Replacing an exponential by a rational function for an exponential well in two dimensions

(a) A particle in two dimensions has H = −∇² + V with V = 2r − 80e^(−r) (ħ²/2m = 1). E₀ is its lowest energy. Enclose E₀ using only rational arithmetic for the lower bound.
(b) E₀ is its lowest energy with angular momentum ℓ = 2. The rest is as in (a).
(c) E₀ is its lowest energy with angular momentum ℓ = 3. The rest is as in (a).

Bounds are rounded outwards (lower ones down, upper ones up). Gaps and percentages come from the rounded numbers as printed.

(a) The ground state has no node, so work among radial states. Here ∇²ψ = ψ″ + ψ′/r, with weight r.

For real W(r), integrating ‖ψ′ + Wψ‖² by parts gives H = A†A + U, with A = d/dr + W and U = V + div W − W², where div W = W′ + W/r (it is enough to treat ψ that vanish near r = 0). As A†A ≥ 0, E₀ ≥ inf U, and a number lies under U if the difference can be written with no negative term. Cutting the series of e^r makes the well deeper, so V may be replaced by a rational function under it.

With V ≥ 2r − 80/(1 + r) and W = (8r + 1)/(r + 1),
  div W − W² = −(64r³ + 8r² − 15r − 1)/(r(r + 1)²)
  r(r + 1)²(U + 166/3) = 2r⁴ − 14r³/3 + 74r²/3 − 29r/3 + 1 = 2(r² − 7r/6 + 1/4)² + (289/14)(r − 7/34)² + 19r²/63 ≥ 0
so E₀ ≥ −166/3 > −55.34.

With V ≥ 2r − 80/(1 + r + r²/2) and W = (121r + 2)/(5(r² + 2r + 2)),
  div W − W² = −(14641r³ − 716r² − 2416r − 20)/(25r(r² + 2r + 2)²)
  r(r² + 2r + 2)²(U + 103/2) = 2r⁶ + 119r⁵/2 + 222r⁴ − 7941r³/25 + 3216r²/25 − 434r/25 + 4/5 = (r − 1/2)²[(31329/125)(r − 20/177)² + 2r⁴ + 284r³/5 + 3071r²/125] + 47r⁵/10 + 31r⁴/10 ≥ 0
so E₀ ≥ −103/2 = −51.5.

Upper bound. With the true V, ψ = e^(−ar) has ⟨H⟩ = a² + 2/a − 80(2a/(2a + 1))², least near a = 2.96. For a = 3, E₀ ≤ 9 + 2/3 − 80(6/7)² = −7219/147 < −49.10.

So −51.50 ≤ E₀ ≤ −49.10, a gap of 28% of the kinetic energy (8.54). Numerically (uncertified) E₀ ≈ −50.836. On the same scale the lower bounds −55.34 and −51.50 miss it by 53% and 7.8%, and the upper by 20%.

(b) Writing ψ = r²e^(2iθ)f(r) makes f a radial function in 6 dimensions, with ∇²f = f″ + 5f′/r and weight r⁵.

For real W(r), integrating ‖f′ + Wf‖² by parts gives H = A†A + U, with A = d/dr + W and U = V + div W − W², where div W = W′ + 5W/r (it is enough to treat f that vanish near r = 0).

With V ≥ 2r − 80/(1 + r) and W = (6r + 1)/(r + 1),
  div W − W² = −(36r³ − 18r² − 39r − 5)/(r(r + 1)²)
  r(r + 1)²(U + 253/8) = 2r⁴ − 3r³/8 + 13r²/4 − 75r/8 + 5 = (r − 1)²(2r² + 29r/8 + 1/2) + 8(r − 3/4)² ≥ 0
so E₀ ≥ −253/8 > −31.7.

With V ≥ 2r − 80/(1 + r + r²/2) and W = (7r + 1)/(r + 1),
  div W − W² = −(49r³ − 21r² − 45r − 5)/(r(r + 1)²)
  r(r + 1)²(r² + 2r + 2)(U + 25) = 2r⁶ − 16r⁵ + 37r⁴ + 16r³ − 29r² − 10r + 10 = (r − 2/3)²[r(r − 4)²(2r + 8/3) + 23r²/3 + 7r/3 + 45/2] + 37r³/27 + 19r²/54 ≥ 0
so E₀ ≥ −25.

Upper bound. With the true V, f = e^(−ar) has ⟨H⟩ = a² + 6/a − 80(2a/(2a + 1))⁶, least near a = 3.76. For a = 4, E₀ ≤ 16 + 3/2 − 80(8/9)⁶ < −21.9.

So −25.0 ≤ E₀ ≤ −21.9, a gap of 22% of the kinetic energy (14.3). Numerically (uncertified) E₀ ≈ −22.73. On the same scale the lower bounds −31.7 and −25.0 miss it by 63% and 16%, and the upper by 5.8%.

(c) Writing ψ = r³e^(3iθ)f(r) makes f a radial function in 8 dimensions, with ∇²f = f″ + 7f′/r and weight r⁷.

For real W(r), integrating ‖f′ + Wf‖² by parts gives H = A†A + U, with A = d/dr + W and U = V + div W − W², where div W = W′ + 7W/r (it is enough to treat f that vanish near r = 0).

With V ≥ 2r − 80/(1 + r) and W = 3,
  div W − W² = −3(3r − 7)/r
  r(r + 1)(U + 80/3) = 2r³ + 59r²/3 − 124r/3 + 21 = (r − 1)²(2r + 62/3) + 3(r − 1/3)² ≥ 0
so E₀ ≥ −80/3 > −26.67.

With V ≥ 2r − 80/(1 + r + r²/2) and W = 3(4r + 1)/(2(r + 1)),
  div W − W² = −3(48r³ − 32r² − 73r − 14)/(4r(r + 1)²)
  r(r + 1)²(r² + 2r + 2)(U + 135/8) = 2r⁶ − 89r⁵/8 + 67r⁴/2 + 7r³/8 − 187r²/4 + 17r/4 + 21 = (r − 1)²[2r²(r − 57/32)² + 5583r²/512 + 85r/2 + 21] + 15r/4 ≥ 0
so E₀ ≥ −135/8 > −16.88.

With V ≥ 2r − 80/(1 + r + r²/2 + r³/6) and W = 4,
  div W − W² = −4(4r − 7)/r
  r(r³ + 3r² + 6r + 6)(U + 65/4) = 2r⁵ + 25r⁴/4 + 163r³/4 + 195r²/2 − 621r/2 + 168 = r(r − 1)²(2r² + 41r/4 + 237/4) + (823/4)(r − 9/10)² + 3r/5 + 537/400 ≥ 0
so E₀ ≥ −65/4 = −16.25.

Upper bound. With the true V, f = e^(−ar) has ⟨H⟩ = a² + 8/a − 80(2a/(2a + 1))⁸, least near a = 3.86. For a = 4, E₀ ≤ 16 + 2 − 80(8/9)⁸ < −13.17.

So −16.25 ≤ E₀ ≤ −13.17, a gap of 20% of the kinetic energy (15.1). Numerically (uncertified) E₀ ≈ −13.608. On the same scale the lower bounds −26.67, −16.88 and −16.25 miss it by 87%, 22% and 17%, and the upper by 2.9%.